# A lower bound from separate bonds, with squares for the couplings between them: two C–H σ bonds of cyclopropylamine

Cyclopropylamine (C₃H₇N, SMILES NC1CC1, with its heavy atoms numbered from the left). Bond lengths in Å: C4–H10, C4–H11 1.08. We keep 4 electrons in 4 atom-centred combinations of RHF/6-31G orbitals, and freeze the other 28. They are 1 = sp(C4→H10), 2 = s(H10), 3 = sp(C4→H11), 4 = s(H11). Only the Coulomb integrals (pp|qq) and the larger exchange integrals (pq|pq) are kept, and the mean field of the others is included in h.

H = Σ h_pq E_pq + ½ Σ (pq|rs) (E_pq E_rs − δ_qr E_ps), where E_pq = a†_p↑ a_q↑ + a†_p↓ a_q↓. It is defined by these rounded integrals, in units of 10 millihartree, with h_pq = h_qp and (pq|rs) = (qp|rs) = (rs|pq). Any others are zero.
h11 = −199, h22 = −148, h33 = −199, h44 = −149, h12 = −42, h13 = −6, h14 = −4, h23 = −4, h24 = −8, h34 = −42
(11|11) = 81, (11|22) = 50, (11|33) = 65, (11|44) = 38, (22|22) = 82, (22|33) = 38, (22|44) = 26, (33|33) = 80, (33|44) = 50, (44|44) = 82
(13|13) = 7

Proved bounds are rounded outwards, the gaps between them come from the printed numbers, and a number after “at most” is rounded up. Means, estimates and other approximate numbers below are rounded one at a time, so a list of them can miss its exact total in the last digit, and one that shows as zero may just be small. The bounds and gains that are used to compare choices come from unrounded coefficients, so a proof with rounded ones can differ from them. Choices that are combined are tuned again together, so their gains do not simply add.

The aim is to bound the lowest energy E of 4 electrons from below, while solving nothing larger than two orbitals. Write E12 for E_pq with p = 1 and q = 2, n1 = E11, T12 = E12 + E21, d1 = n1 (n1 − 1)/2 for double occupation, and |X|² = X†X.

An exchange integral K = (pq|pq) contributes −½ K n_p n_q − 2K S_p·S_q + K P_pq to H, where S_p is the spin in orbital p and P_pq = (E_pq² + E_qp²)/2 moves a pair. Between fragments, count its first term as part of the Coulomb repulsion.

## Choosing the fragments

Keep together pairs of orbitals that form bonds in the Hartree–Fock state, and give each fragment the number of electrons that it has there, rounded:
A: orbitals 1 and 2, joined by h12 = −42, with two electrons
B: orbitals 3 and 4, joined by h34 = −42, with two electrons
Solving each bond in the mean field of the rest gives occupations near m = (1.1, 0.9, 1.1, 0.9). The potential that these put on each orbital from the other fragments is (101.85, 65.2, 101.85, 65.2). Measure each fragment's excess of electrons Q, and each bond's dipole D, from them:
QA = n1 + n2 − 2, QB = n3 + n4 − 2
DA = (n1 − n2)/2 − 0.1, DB = (n3 − n4)/2 − 0.1

Then, with the mean field's double counting as the constant,
H = −170.715 + HA + HB + W − 6 T13 − 4 T14 − 4 T23 − 8 T24 − 14 S1·S3 + 7 P13
HA = −97.15 n1 − 82.8 n2 + 81 d1 + 82 d2 + 50 n1 n2 − 42 T12
HB = −97.15 n3 − 83.8 n4 + 80 d3 + 82 d4 + 50 n3 n4 − 42 T34
W = 40.875 QA QB + 17.75 QA DB + 17.75 QB DA + 11.5 DA DB

## A trial state

Each bond's lowest singlet comes from a 3 × 3 matrix. With the electrons created in the order of their orbitals, up before down, the fragments' states are close to
φA = 48|20⟩ + 50|↑↓⟩ − 50|↓↑⟩ + 36|02⟩, with ⟨HA⟩ ≈ −200.55 and ⟨DA²⟩ ≈ 0.41
φB = 48|20⟩ + 50|↑↓⟩ − 50|↓↑⟩ + 36|02⟩, with ⟨HB⟩ ≈ −201.70 and ⟨DB²⟩ ≈ 0.41
From the unrounded means, their product Φ has an energy of about −572.96. Mixing in a little of what the couplings do to it, in amounts that are tuned numerically with the whole of H, gives
ψ = (1 − 0.05 DA DB + 0.02 E23 + 0.02 E24 + 0.02 E41 + 0.02 E42) Φ
and summing exactly over its determinants shows that E ≤ −573.14.

## A first bound

Each T lies between −2 and 2, so the hops between fragments contribute at least −44. Each P_pq − 2 S_p·S_q is at least −1, as its two parts act on different occupations, so the exchange contributes at least −7. W has only cross terms, and since 2xy ≥ −x² − y², it becomes a sum of squares once enough of each Q² and D² is added. What is added is subtracted from that fragment's Hamiltonian. The amounts are tuned numerically. A Q² costs nothing so long as the fragment still prefers its own number of electrons, but a D² costs its mean value, so the tuning keeps those small.

Completing squares exactly, with the last Q eliminated, confirms that
W + 50.8 QA² + 50.8 QB² + 8.4 DA² + 8.4 DB² ≥ 0.
Subtract from each fragment's Hamiltonian all the terms that were added for it to complete squares, and also μQ, with μ = 0, which changes nothing as the Q add up to zero. Its lowest levels with each number of electrons, rounded down, are then these.

| fragment | 0 | 1 | 2 | 3 | 4 |
| --- | --- | --- | --- | --- | --- |
| A | −203.29 | −185.44 | −204.06 | −183.97 | −200.19 |
| B | −203.29 | −185.87 | −205.22 | −185.97 | −203.19 |

Adding the lowest of each gives E ≥ −170.715 − 44 − 7 − 204.06 − 205.22 = −630.995.

The lower bound is at most 57.86 below the upper bound. Evaluating each nonnegative part in ψ shows where that slack lies.

| part | slack |
| --- | --- |
| the bound on the hops | 43.74 |
| the bound on the exchange | 7.01 |
| the quadratic form | 6.73 |
| fragment A, above its lowest level | 0.18 |
| fragment B, above its lowest level | 0.19 |
| rounding of the total and of the rows above | 0.01 |

## What to improve

The couplings lower the energy from Φ to ψ by only about 0.18, as they act at second order, while this bound pays for them at first order. The cure is to use squares whose large part gives zero on Φ.

For the hops, it may help to use each bond's bonding and antibonding orbitals, which are nearly full and nearly empty unless the bond is stretched. Name them after the bond, with a star for antibonding. Before normalizing, simple ones are
A = (1, 1) and A* = (1, −1) on orbitals 1 and 2, with ⟨nA*⟩ ≈ 0.02 in φA
B = (1, 1) and B* = (1, −1) on orbitals 3 and 4, with ⟨nB*⟩ ≈ 0.02 in φB
Between the normalized orbitals, the hops are
−11 T(A, B) + T(A, B*) + T(A*, B) − 3 T(A*, B*)

With the best coefficients, better squares would gain this much (computed, not proved).

| better squares for | gain |
| --- | --- |
| the hops as they stand | 21.70 |
| the hops in terms of bonding and antibonding orbitals | 42.54 |
| the exchange | 5.58 |
| the dipoles | 6.63 |

Combined with the exchange and the dipoles, the two ways of treating the hops would gain about 37.80 and 55.71 in all, when tuned together. Treat the hops in terms of bonding and antibonding orbitals, the exchange and the dipoles.

Besides rounding, two things can make a proof fall short: its tuning leaves safety margins, and it doesn't split a coupling between two fragments if either unrounded part would be under a fifth of it.

## Squares for the hops that Pauli's principle blocks

A hop τ T between two nearly full orbitals p and q can hardly act. Summing over spin, |α a_p† − τ a_q†|²/α = τ T_pq + α (2 − n_p) + (τ²/α)(2 − n_q), in which both new terms nearly vanish on Φ. Between two nearly empty orbitals, use |α a_p + τ a_q|²/α in the same way. With α tuned, and rounding up,
−11 T(A, B) + 10.91(2 − nA) + 11.1(2 − nB) ≥ 0
−3 T(A*, B*) + 2.94 nA* + 3.07 nB* ≥ 0

## Squares for the charge transfer

Let [Q > 0] and [Q < 0] project on too many and too few electrons in the fragment of orbital p. Removing an electron from p either starts from Q > 0 or ends at Q < 0, so, summing over spin,
|α a_p [Q > 0] + τ a_q|²/α + |α′ a_p† [Q < 0] − τ a_q†|²/α′ = τ T_pq + α n_p [Q > 0] + (τ²/α) n_q + α′ (2 − n_p) [Q < 0] + (τ²/α′)(2 − n_q).
The terms with α and α′ act only on ionized fragments, whose levels have room to come down. A hop's coefficient can be split into a part τ for each of its ends, to use the room in both fragments. With tuned values, and rounding up,
0.5 T(A, B*) + 1.2 nA [QA > 0] + 0.21 nB* + 9.5(2 − nA) [QA < 0] + 0.03(2 − nB*) ≥ 0
0.5 T(A, B*) + 9.6 nB* [QB > 0] + 0.03 nA + 1.3(2 − nB*) [QB < 0] + 0.2(2 − nA) ≥ 0
0.5 T(A*, B) + 8.8 nA* [QA > 0] + 0.03 nB + 1.4(2 − nA*) [QA < 0] + 0.18(2 − nB) ≥ 0
0.5 T(A*, B) + 1.3 nB [QB > 0] + 0.2 nA* + 8.6(2 − nB) [QB < 0] + 0.03(2 − nA*) ≥ 0

## Squares for the exchange

The spin S_p of one orbital in a bond turns the bond's singlet into its triplet. So does the anti-Hermitian spin current S_pq − S_qp, where S_pq = ½ a_p† σ a_q with σ the Pauli matrices. A combination Y of the two annihilates the singlet if, apart from its sign, the current's coefficient is the covalent amplitude divided by the sum of the ionic ones. Rounding that gives
Y1 = S1 − 0.6(S12 − S21)
Y3 = S3 − 0.6(S34 − S43)

For a spin S_r in another fragment, summing over components, |α Y_p + ½ τ S_r|²/α = τ S_p·S_r + α |Y_p|² + (τ²/4α) S_r², and α can grow until an excited level of p's fragment comes down to its ground state. With tuned values, and rounding up,
−7 S1·S3 + 33|Y1|² + 0.38 S3² ≥ 0
−7 S1·S3 + 32|Y3|² + 0.39 S1² ≥ 0

Removing a pair from orbital p, with b_p = a_p↓ a_p↑, either starts from Q > 0 in its fragment or ends at Q < −1. With brackets for the projectors on these, and e_p = 1 − n_p + d_p for an empty orbital, the squares |α b_p [Q > 0] + τ b_q|²/α + |α′ b_p† [Q < −1] + τ b_q†|²/α′ give, after rounding up,
4 P13 + 30 d1 [QA > 0] + 0.54 d3 + 49 e1 [QA < −1] + 0.33 e3 ≥ 0
3 P13 + 25 d3 [QB > 0] + 0.36 d1 + 40 e3 [QB < −1] + 0.23 e1 ≥ 0

## Squares for the dispersion

Give half of each product of two dipoles to each of its bonds. The terms of W with a dipole are then Σ D V, where the fields are
VA = 17.75 QB + 5.75 DB
VB = 17.75 QA + 5.75 DA
D doesn't vanish on a bond's state φ, but the anti-Hermitian current E_pq − E_qp excites φ in nearly the same way. So R = D + y (E_pq − E_qp) nearly annihilates it, when y minimizes the length of Rφ:
RA = DA − 0.41(E12 − E21), with ⟨|RA|²⟩ ≈ 0.001 in φA
RB = DB − 0.41(E34 − E43), with ⟨|RB|²⟩ ≈ 0.001 in φB
The current drops out of the cross term of the square w |R + V/2w|² = w |R|² + D V + V²/4w, because it commutes with V. That replaces D V by −V²/4w, a polarization energy, and subtracts w |R|² from the bond's Hamiltonian. So w can grow until that brings one of the bond's other levels down to φ. Tuning all the coefficients together gives w = 26.7 for A and w = 27.6 for B. What is left of W is its terms with two Q, which we call W′.

## The improved bound

Completing squares exactly, with the last Q eliminated, confirms that
W′ − VA²/106.8 − VB²/110.4 + 27.4 QA² + 30.3 QB² + 0.5 DA² + 0.5 DB² ≥ 0.
Subtract from each fragment's Hamiltonian all the terms that were added for it to complete squares, and also μQ, with μ = 2, which changes nothing as the Q add up to zero. Its lowest levels with each number of electrons, rounded down, are then these.

| fragment | 0 | 1 | 2 | 3 | 4 |
| --- | --- | --- | --- | --- | --- |
| A | −199.19 | −200.74 | −201.69 | −200.61 | −167.48 |
| B | −200.24 | −201.88 | −202.88 | −202.55 | −179.35 |

Adding the lowest of each gives E ≥ −170.715 − 201.69 − 202.88 = −575.285.

The lower bound is at most 2.15 below the upper bound. Evaluating each nonnegative part in ψ shows where that slack lies.

| part | slack |
| --- | --- |
| the squares for T(A, B) | 0.42 |
| the squares for T(A, B*) | 0.07 |
| the squares for T(A*, B) | 0.06 |
| the squares for T(A*, B*) | 0.18 |
| the squares for S1·S3 | 0.37 |
| the squares for P13 | 0.35 |
| the square with RA | 0.08 |
| the square with RB | 0.08 |
| the quadratic form | 0.18 |
| fragment A, above its lowest level | 0.20 |
| fragment B, above its lowest level | 0.17 |
| rounding of the total and of the rows above | −0.01 |

## Result

So, rounding outwards, −575.29 ≤ E ≤ −573.14 is proved for this Hamiltonian. The window is 2.15 wide (about 22 millihartree). Diagonalizing in floating point gives E ≈ −573.27, which isn't part of the proof.

# The same method for two C–H σ bonds of cyclopropylamine with its C4–H11 bond stretched to 1.55 Å

Cyclopropylamine (C₃H₇N, SMILES NC1CC1, with its heavy atoms numbered from the left), with its C4–H11 bond stretched from 1.08 to 1.55 Å. Bond lengths in Å: C4–H10 1.08. We keep 4 electrons in 4 atom-centred combinations of RHF/6-31G orbitals, and freeze the other 28. They are 1 = sp(C4→H10), 2 = s(H10), 3 = sp(C4→H11), 4 = s(H11). Only the Coulomb integrals (pp|qq) and the larger exchange integrals (pq|pq) are kept, and the mean field of the others is included in h.

H = Σ h_pq E_pq + ½ Σ (pq|rs) (E_pq E_rs − δ_qr E_ps), where E_pq = a†_p↑ a_q↑ + a†_p↓ a_q↓. It is defined by these rounded integrals, in units of 10 millihartree, with h_pq = h_qp and (pq|rs) = (qp|rs) = (rs|pq). Any others are zero.
h11 = −189, h22 = −144, h33 = −181, h44 = −136, h12 = −42, h13 = −7, h14 = −2, h23 = −1, h24 = −5, h34 = −21
(11|11) = 82, (11|22) = 50, (11|33) = 62, (11|44) = 30, (22|22) = 82, (22|33) = 36, (22|44) = 22, (33|33) = 71, (33|44) = 39, (44|44) = 71
(13|13) = 6

The aim is to bound the lowest energy E of 4 electrons from below, while solving nothing larger than two orbitals.

## Choosing the fragments

Keep together pairs of orbitals that form bonds in the Hartree–Fock state, and give each fragment the number of electrons that it has there, rounded:
A: orbitals 1 and 2, joined by h12 = −42, with two electrons
B: orbitals 3 and 4, joined by h34 = −21, with two electrons
Solving each bond in the mean field of the rest gives occupations near m = (1.1, 0.9, 1, 1). The potential that these put on each orbital from the other fragments is (89, 58, 97.3, 52.8). Measure each fragment's excess of electrons Q, and each bond's dipole D, from them:
QA = n1 + n2 − 2, QB = n3 + n4 − 2
DA = (n1 − n2)/2 − 0.1, DB = (n3 − n4)/2

Then, with the mean field's double counting as the constant,
H = −150.1 + HA + HB + W − 7 T13 − 2 T14 − T23 − 5 T24 − 12 S1·S3 + 6 P13
HA = −100 n1 − 86 n2 + 82 d1 + 82 d2 + 50 n1 n2 − 42 T12
HB = −83.7 n3 − 83.2 n4 + 71 d3 + 71 d4 + 39 n3 n4 − 21 T34
W = 36.75 QA QB + 21.5 QA DB + 15.5 QB DA + 15 DA DB

## A trial state

Each bond's lowest singlet comes from a 3 × 3 matrix. With the electrons created in the order of their orbitals, up before down, the fragments' states are close to
φA = 48|20⟩ + 50|↑↓⟩ − 50|↓↑⟩ + 36|02⟩, with ⟨HA⟩ ≈ −206.29 and ⟨DA²⟩ ≈ 0.41
φB = 35|20⟩ + 50|↑↓⟩ − 50|↓↑⟩ + 34|02⟩, with ⟨HB⟩ ≈ −156.84 and ⟨DB²⟩ ≈ 0.32
From the unrounded means, their product Φ has an energy of about −513.23. Mixing in a little of what the couplings do to it, in amounts that are tuned numerically with the whole of H, gives
ψ = (1 − 0.08 DA DB + 0.04 E13 + 0.02 E24 + 0.04 E31 + 0.02 E32 + 0.02 E41 + 0.03 E42) Φ
and summing exactly over its determinants shows that E ≤ −513.49.

## A first bound

Each T lies between −2 and 2, so the hops between fragments contribute at least −30. Each P_pq − 2 S_p·S_q is at least −1, as its two parts act on different occupations, so the exchange contributes at least −6.

Completing squares exactly, with the last Q eliminated, confirms that
W + 49.5 QA² + 33.8 QB² + 10.1 DA² + 12.4 DB² ≥ 0.
Subtract from each fragment's Hamiltonian all the terms that were added for it to complete squares, and also μQ, with μ = −6, which changes nothing as the Q add up to zero. Its lowest levels with each number of electrons, rounded down, are then these.

| fragment | 0 | 1 | 2 | 3 | 4 |
| --- | --- | --- | --- | --- | --- |
| A | −210.11 | −193.56 | −210.52 | −185.56 | −194.11 |
| B | −147.20 | −147.36 | −161.24 | −153.26 | −159.00 |

Adding the lowest of each gives E ≥ −150.1 − 30 − 6 − 210.52 − 161.24 = −557.86.

The lower bound is at most 44.37 below the upper bound.

| part | slack |
| --- | --- |
| the bound on the hops | 29.88 |
| the bound on the exchange | 6.00 |
| the quadratic form | 7.81 |
| fragment A, above its lowest level | 0.23 |
| fragment B, above its lowest level | 0.45 |

## What to improve

The couplings lower the energy from Φ to ψ by only about 0.26, as they act at second order, while this bound pays for them at first order.

For the hops, it may help to use each bond's bonding and antibonding orbitals, which are nearly full and nearly empty unless the bond is stretched. Before normalizing, simple ones are
A = (1, 1) and A* = (1, −1) on orbitals 1 and 2, with ⟨nA*⟩ ≈ 0.02 in φA
B = (1, 1) and B* = (1, −1) on orbitals 3 and 4, with ⟨nB*⟩ ≈ 0.07 in φB
Between the normalized orbitals, the hops are
−7.5 T(A, B) − 0.5 T(A, B*) − 1.5 T(A*, B) − 4.5 T(A*, B*)

With the best coefficients, better squares would gain this much (computed, not proved).

| better squares for | gain |
| --- | --- |
| the hops as they stand | 14.80 |
| the hops in terms of bonding and antibonding orbitals | 28.38 |
| the exchange | 4.64 |
| the dipoles | 8.16 |

Combined with the exchange and the dipoles, the two ways of treating the hops would gain about 30.84 and 41.47 in all, when tuned together. Treat the hops in terms of bonding and antibonding orbitals, the exchange and the dipoles.

## Squares for the hops that Pauli's principle blocks

With α tuned, and rounding up,
−7.5 T(A, B) + 10.3(2 − nA) + 5.47(2 − nB) ≥ 0
−4.5 T(A*, B*) + 6.23 nA* + 3.26 nB* ≥ 0

## Squares for the charge transfer

With tuned values, and rounding up,
−0.5 T(A, B*) + 7.8 nB* [QB > 0] + 0.04 nA + 1.3(2 − nB*) [QB < 0] + 0.2(2 − nA) ≥ 0
−0.5 T(A*, B) + 8 nA* [QA > 0] + 0.04 nB + 2(2 − nA*) [QA < 0] + 0.13(2 − nB) ≥ 0
−T(A*, B) + 2.1 nB [QB > 0] + 0.48 nA* + 13(2 − nB) [QB < 0] + 0.08(2 − nA*) ≥ 0

## Squares for the exchange

The spin S_p of one orbital in a bond turns the bond's singlet into its triplet. So does the anti-Hermitian spin current S_pq − S_qp, where S_pq = ½ a_p† σ a_q with σ the Pauli matrices. A combination Y of the two annihilates the singlet if, apart from its sign, the current's coefficient is the covalent amplitude divided by the sum of the ionic ones. Rounding that gives
Y1 = S1 − 0.6(S12 − S21)

With tuned values, and rounding up,
−12 S1·S3 + 38|Y1|² + 0.95 S3² ≥ 0

Removing a pair from orbital p, with b_p = a_p↓ a_p↑, either starts from Q > 0 in its fragment or ends at Q < −1. With brackets for the projectors on these, and e_p = 1 − n_p + d_p for an empty orbital, the squares |α b_p [Q > 0] + τ b_q|²/α + |α′ b_p† [Q < −1] + τ b_q†|²/α′ give
6 P13 + 32 d1 [QA > 0] + 1.13 d3 + 47 e1 [QA < −1] + 0.77 e3 ≥ 0

## Squares for the dispersion

The terms of W with a dipole are then Σ D V, where the fields are
VA = 15.5 QB + 7.5 DB
VB = 21.5 QA + 7.5 DA
D doesn't vanish on a bond's state φ, but the anti-Hermitian current E_pq − E_qp excites φ in nearly the same way. So R = D + y (E_pq − E_qp) nearly annihilates it, when y minimizes the length of Rφ:
RA = DA − 0.41(E12 − E21), with ⟨|RA|²⟩ ≈ 0.001 in φA
RB = DB − 0.34(E34 − E43), with ⟨|RB|²⟩ ≈ 0.000 in φB
Tuning all the coefficients together gives w = 23.1 for A and w = 29.9 for B.

## The improved bound

Completing squares exactly, with the last Q eliminated, confirms that
W′ − VA²/92.4 − VB²/119.6 + 30.5 QA² + 24.3 QB² + 0.8 DA² + DB² ≥ 0.
Subtract from each fragment's Hamiltonian all the terms that were added for it to complete squares, and also μQ, with μ = −6, which changes nothing as the Q add up to zero. Its lowest levels with each number of electrons, rounded down, are then these.

| fragment | 0 | 1 | 2 | 3 | 4 |
| --- | --- | --- | --- | --- | --- |
| A | −206.40 | −206.80 | −207.50 | −206.51 | −179.74 |
| B | −149.77 | −157.79 | −158.81 | −157.96 | −148.53 |

Adding the lowest of each gives E ≥ −150.1 − 207.5 − 158.81 = −516.41.

The lower bound is at most 2.92 below the upper bound.

| part | slack |
| --- | --- |
| the squares for T(A, B) | 0.57 |
| the squares for T(A, B*) | 0.08 |
| the squares for T(A*, B) | 0.21 |
| the squares for T(A*, B*) | 0.35 |
| the squares for S1·S3 | 0.49 |
| the squares for P13 | 0.32 |
| the square with RA | 0.09 |
| the square with RB | 0.08 |
| the quadratic form | 0.26 |
| fragment A, above its lowest level | 0.27 |
| fragment B, above its lowest level | 0.20 |

## Result

So −516.41 ≤ E ≤ −513.49 is proved for this Hamiltonian. The window is 2.92 wide (about 29 millihartree). Diagonalizing in floating point gives E ≈ −513.62, which isn't part of the proof.

# The same method for two C–H σ bonds of cyclopropylamine with its C4–H11 bond stretched to 2.80 Å

Cyclopropylamine (C₃H₇N, SMILES NC1CC1, with its heavy atoms numbered from the left), with its C4–H11 bond stretched from 1.08 to 2.80 Å. Bond lengths in Å: C4–H10 1.08. We keep 4 electrons in 4 atom-centred combinations of RHF/6-31G orbitals, and freeze the other 28. They are 1 = sp(C4→H10), 2 = s(H10), 3 = p(C4→H11), 4 = s(H11). Only the Coulomb integrals (pp|qq) and the larger exchange integrals (pq|pq) are kept, and the mean field of the others is included in h.

H = Σ h_pq E_pq + ½ Σ (pq|rs) (E_pq E_rs − δ_qr E_ps), where E_pq = a†_p↑ a_q↑ + a†_p↓ a_q↓. It is defined by these rounded integrals, in units of 10 millihartree, with h_pq = h_qp and (pq|rs) = (qp|rs) = (rs|pq). Any others are zero.
h11 = −175, h22 = −136, h33 = −152, h44 = −104, h12 = −42, h13 = −6, h23 = 4, h24 = −1, h34 = −7
(11|11) = 83, (11|22) = 50, (11|33) = 59, (11|44) = 20, (22|22) = 82, (22|33) = 36, (22|44) = 16, (33|33) = 60, (33|44) = 23, (44|44) = 57
(13|13) = 7

The aim is to bound the lowest energy E of 4 electrons from below, while solving nothing larger than two orbitals.

## Choosing the fragments

Keep together pairs of orbitals that form bonds in the Hartree–Fock state, and give each fragment the number of electrons that it has there, rounded:
A: orbitals 1 and 2, joined by h12 = −42, with two electrons
B: orbitals 3 and 4, joined by h34 = −7, with two electrons
Solving each bond in the mean field of the rest gives occupations near m = (1.1, 0.9, 0.9, 1.1). The potential that these put on each orbital from the other fragments is (71.95, 50, 93.45, 36.4). Measure each fragment's excess of electrons Q, and each bond's dipole D, from them:
QA = n1 + n2 − 2, QB = n3 + n4 − 2
DA = (n1 − n2)/2 − 0.1, DB = (n3 − n4)/2 + 0.1

Then, with the mean field's double counting as the constant,
H = −124.145 + HA + HB + W − 6 T13 + 4 T23 − T24 − 14 S1·S3 + 7 P13
HA = −103.05 n1 − 86 n2 + 83 d1 + 82 d2 + 50 n1 n2 − 42 T12
HB = −58.55 n3 − 67.6 n4 + 60 d3 + 57 d4 + 23 n3 n4 − 7 T34
W = 31.875 QA QB + 27.75 QA DB + 11.75 QB DA + 15.5 DA DB

## A trial state

Each bond's lowest singlet comes from a 3 × 3 matrix. With the electrons created in the order of their orbitals, up before down, the fragments' states are close to
φA = 48|20⟩ + 50|↑↓⟩ − 50|↓↑⟩ + 35|02⟩, with ⟨HA⟩ ≈ −209.44 and ⟨DA²⟩ ≈ 0.40
φB = 14|20⟩ + 50|↑↓⟩ − 50|↓↑⟩ + 24|02⟩, with ⟨HB⟩ ≈ −108.31 and ⟨DB²⟩ ≈ 0.13
From the unrounded means, their product Φ has an energy of about −441.89. Mixing in a little of what the couplings do to it, in amounts that are tuned numerically with the whole of H, gives
ψ = (1 − 0.09 DA DB + 0.09 E13 − 0.06 E23 + 0.01 E24 + 0.03 E31) Φ
and summing exactly over its determinants shows that E ≤ −442.61.

## A first bound

Each T lies between −2 and 2, so the hops between fragments contribute at least −22. Each P_pq − 2 S_p·S_q is at least −1, as its two parts act on different occupations, so the exchange contributes at least −7.

Completing squares exactly, with the last Q eliminated, confirms that
W + 48.8 QA² + 20.8 QB² + 8.6 DA² + 18 DB² ≥ 0.
Subtract from each fragment's Hamiltonian all the terms that were added for it to complete squares, and also μQ, with μ = −8, which changes nothing as the Q add up to zero. Its lowest levels with each number of electrons, rounded down, are then these.

| fragment | 0 | 1 | 2 | 3 | 4 |
| --- | --- | --- | --- | --- | --- |
| A | −211.29 | −196.26 | −213.01 | −186.72 | −192.39 |
| B | −99.38 | −104.07 | −111.56 | −110.39 | −110.68 |

Adding the lowest of each gives E ≥ −124.145 − 22 − 7 − 213.01 − 111.56 = −477.715.

The lower bound is at most 35.11 below the upper bound.

| part | slack |
| --- | --- |
| the bound on the hops | 20.75 |
| the bound on the exchange | 7.02 |
| the quadratic form | 5.92 |
| fragment A, above its lowest level | 0.43 |
| fragment B, above its lowest level | 0.99 |

## What to improve

The couplings lower the energy from Φ to ψ by only about 0.72, as they act at second order, while this bound pays for them at first order.

For the hops, it may help to use each bond's bonding and antibonding orbitals, which are nearly full and nearly empty unless the bond is stretched. Before normalizing, simple ones are
A = (1, 1) and A* = (1, −1) on orbitals 1 and 2, with ⟨nA*⟩ ≈ 0.03 in φA
B = (1, 1) and B* = (1, −1) on orbitals 3 and 4, with ⟨nB*⟩ ≈ 0.34 in φB
Between the normalized orbitals, the hops are
−1.5 T(A, B) − 0.5 T(A, B*) − 4.5 T(A*, B) − 5.5 T(A*, B*)

With the best coefficients, better squares would gain this much (computed, not proved).

| better squares for | gain |
| --- | --- |
| the hops as they stand | 10.71 |
| the hops in terms of bonding and antibonding orbitals | 18.02 |
| the exchange | 5.25 |
| the dipoles | 6.00 |

Combined with the exchange and the dipoles, the two ways of treating the hops would gain about 23.91 and 28.86 in all, when tuned together. Treat the hops in terms of bonding and antibonding orbitals, the exchange and the dipoles.

## Squares for the hops that Pauli's principle blocks

With α tuned, and rounding up,
−1.5 T(A, B) + 3.6(2 − nA) + 0.63(2 − nB) ≥ 0
−5.5 T(A*, B*) + 14.9 nA* + 2.04 nB* ≥ 0

Bond B doesn't fit that premise well: 2 − nB and nB* both have a mean of about 0.34 in Φ, so its terms don't nearly vanish, and its squares, though still valid, can leave more slack.

## Squares for the charge transfer

With tuned values, and rounding up,
−0.5 T(A, B*) + 2.5 nB* [QB > 0] + 0.1 nA + 0.8(2 − nB*) [QB < 0] + 0.32(2 − nA) ≥ 0
−3 T(A*, B) + 16 nA* [QA > 0] + 0.57 nB + 7.7(2 − nA*) [QA < 0] + 1.17(2 − nB) ≥ 0
−1.5 T(A*, B) + 1.41 nB [QB > 0] + 1.6 nA* + 7.2(2 − nB) [QB < 0] + 0.32(2 − nA*) ≥ 0

## Squares for the exchange

The spin S_p of one orbital in a bond turns the bond's singlet into its triplet. So does the anti-Hermitian spin current S_pq − S_qp, where S_pq = ½ a_p† σ a_q with σ the Pauli matrices. A combination Y of the two annihilates the singlet if, apart from its sign, the current's coefficient is the covalent amplitude divided by the sum of the ionic ones. Rounding that gives
Y1 = S1 − 0.6(S12 − S21)

With tuned values, and rounding up,
−14 S1·S3 + 26.4|Y1|² + 1.86 S3² ≥ 0

Removing a pair from orbital p, with b_p = a_p↓ a_p↑, either starts from Q > 0 in its fragment or ends at Q < −1. With brackets for the projectors on these, and e_p = 1 − n_p + d_p for an empty orbital, the squares |α b_p [Q > 0] + τ b_q|²/α + |α′ b_p† [Q < −1] + τ b_q†|²/α′ give
7 P13 + 6.28 d1 [QA > 0] + 7.81 d3 + 35 e1 [QA < −1] + 1.4 e3 ≥ 0

## Squares for the dispersion

The terms of W with a dipole are then Σ D V, where the fields are
VA = 11.75 QB + 7.75 DB
VB = 27.75 QA + 7.75 DA
D doesn't vanish on a bond's state φ, but the anti-Hermitian current E_pq − E_qp excites φ in nearly the same way. So R = D + y (E_pq − E_qp) nearly annihilates it, when y minimizes the length of Rφ:
RA = DA − 0.41(E12 − E21), with ⟨|RA|²⟩ ≈ 0.001 in φA
RB = DB − 0.19(E34 − E43), with ⟨|RB|²⟩ ≈ 0.007 in φB
Tuning all the coefficients together gives w = 20.1 for A and w = 24.5 for B.

## The improved bound

Completing squares exactly, with the last Q eliminated, confirms that
W′ − VA²/80.4 − VB²/98 + 33.6 QA² + 12.8 QB² + 1.9 DA² + 2.4 DB² ≥ 0.
Subtract from each fragment's Hamiltonian all the terms that were added for it to complete squares, and also μQ, with μ = −8, which changes nothing as the Q add up to zero. Its lowest levels with each number of electrons, rounded down, are then these.

| fragment | 0 | 1 | 2 | 3 | 4 |
| --- | --- | --- | --- | --- | --- |
| A | −209.50 | −211.06 | −211.83 | −210.96 | −203.20 |
| B | −88.47 | −112.26 | −113.00 | −112.90 | −99.62 |

Adding the lowest of each gives E ≥ −124.145 − 211.83 − 113 = −448.975.

The lower bound is at most 6.37 below the upper bound.

| part | slack |
| --- | --- |
| the squares for T(A, B) | 0.32 |
| the squares for T(A, B*) | 0.19 |
| the squares for T(A*, B) | 1.31 |
| the squares for T(A*, B*) | 0.97 |
| the squares for S1·S3 | 1.23 |
| the squares for P13 | 0.47 |
| the square with RA | 0.10 |
| the square with RB | 0.37 |
| the quadratic form | 0.77 |
| fragment A, above its lowest level | 0.27 |
| fragment B, above its lowest level | 0.37 |

## Result

So, rounding outwards, −448.98 ≤ E ≤ −442.61 is proved for this Hamiltonian. The window is 6.37 wide (about 64 millihartree). Diagonalizing in floating point gives E ≈ −442.82, which isn't part of the proof.